Young-diagram inequalities for an SU(4) strip with three sites, one triangle and one pentagon per cell

For each n ∈ ℤ, the sites aₙ, bₙ and cₙ have four states (colours), P swaps two sites, and

H = Σₙ [P(aₙ, bₙ) + P(bₙ, aₙ₊₁) + P(aₙ, cₙ) + P(cₙ, aₙ₊₂) + P(bₙ, bₙ₊₁)].

Bound the ground-state energy per cell, e, in exact rationals.

Bounds are rounded outwards (lower ones down, upper ones up). The gap and percentages come from the printed bounds.

Averaged over n, let x = ⟨P(aₙ, bₙ) + P(bₙ, aₙ₊₁)⟩/2, y = ⟨P(aₙ, cₙ) + P(cₙ, aₙ₊₂)⟩/2 and z = ⟨P(bₙ, bₙ₊₁)⟩, so that e = 2x + 2y + z. A block here is two groups of sites, with one coupling inside each and one between them. The sum P(A) of all swaps in a group equals Σ(column − row) over the boxes of its Young diagram, which has at most four rows and is written by row lengths. The swaps across are P(A; B) = P(A ∪ B) − P(A) − P(B), and α⊗β → γ gives the diagrams of A, B and A ∪ B. A block's lowest level, averaged over its images under the lattice's symmetries, is a linear inequality on the means, and a linear program combines these.

Single bonds give x ≥ −1, y ≥ −1 and z ≥ −1, so e ≥ −2 − 2 − 1 = −5. Such blocks of three or four gain nothing in x, y and z alone.

Blocks of five sites:
- P(c₁, b₂, b₃, c₃; a₃) is least for [211]⊗[1] → [2111], at −5 + 2 = −3, so x + y ≥ −3/2 (the last optimum had −2).
- P(b₁, a₂, a₃, b₃; b₂) is least for [211]⊗[1] → [2111], at −5 + 2 = −3, so x + z ≥ −3/2 (was −2).
Then e = (x + y) + (x + z) + y ≥ −3/2 − 3/2 − 1 = −4. An optimal point is x = −1/2, y = −1, z = −1. Such blocks of six gain nothing in x, y and z alone.

Bring in the uncoupled p = ⟨P(aₙ, aₙ₊₂)⟩, which must cancel in the end:
- P(a₁, c₁, b₂, b₃, c₃; a₃) is least for [221]⊗[1] → [2211], at −5 + 2 = −3, tied with [311]⊗[1] → [3111], so 2x + 2y + p ≥ −3.
- 2P(a₁, a₃; c₁) − P(a₁, a₃) is least for [11]⊗[1] → [111], at 2(−3 + 1) − (−1) = −3, tied with [2]⊗[1] → [21], so 4y − p ≥ −3.
Then e = (1/2)(x + y) + (1/4)(2x + 2y + p) + (x + z) + (1/4)(4y − p) ≥ −3/4 − 3/4 − 3/2 − 3/4 = −15/4 = −3.75. An optimal point is x = −3/4, y = −3/4, z = −3/4, p = 0.

All two-group blocks of up to six among nine consecutive sites (ordered a₁, b₁, c₁, a₂, …), with 16 unknowns, give e ≥ −3.6804 from 14 inequalities, a separate certificate that is not printed. The uncoupled p was picked with hindsight, by trying subsets of the means in this program's certificate.

From above, take products of antisymmetrized blocks. A swap is −1 inside one, and between blocks its mean is the chance of equal colours. Periods of 1, 2, 3 and 4 cells were searched.
- Single sites, repeated every two cells: give colour 1 to a₁, a₂, colour 2 to b₁, c₁, c₂ and colour 3 to b₂. Then x = 0, y = 0 and z = 0, so e ≤ 0.
- Pairs, repeated every four cells: antisymmetrize a₁c₁ in colours {1, 2}, a₂c₂ in colours {1, 2}, b₂b₃ in colours {1, 2}, a₃c₃ in colours {3, 4}, a₄c₄ in colours {3, 4} and b₄b₅ in colours {3, 4}. Then x = (6×0 + 2×1/2)/8 = 1/8, y = (−4×1 + 4×0)/8 = −1/2 and z = (2×0 − 2×1)/4 = −1/2, so e ≤ −5/4 = −1.25.
- Up to four sites, repeated every four cells: antisymmetrize a₁c₁a₃c₃ in a singlet, b₁a₂b₂c₂ in a singlet and b₃a₄b₄c₄ in a singlet. Then x = (4×1/4 − 4×1)/8 = −3/8, y = (−5×1 + 3×1/4)/8 = −17/32 and z = (−2×1 + 2×1/4)/4 = −3/8, so e ≤ −35/16 = −2.1875.

Numerically, weighted clusters of 8 sites certify e ≥ −3.434 (0.7 s for the best cluster tried), and a matrix-product state of bond dimension 32 certifies e ≤ −2.659 (21 s). The gap between the rational bounds −3.6804 (from all two-group blocks) and −35/16 is 1.49, about 38% of the best upper bound's depth below the infinite-temperature energy of 1.25.

The matrix-product state has x = −0.605, y = −0.516, z = −0.415 and p = 0.204 (uncertified).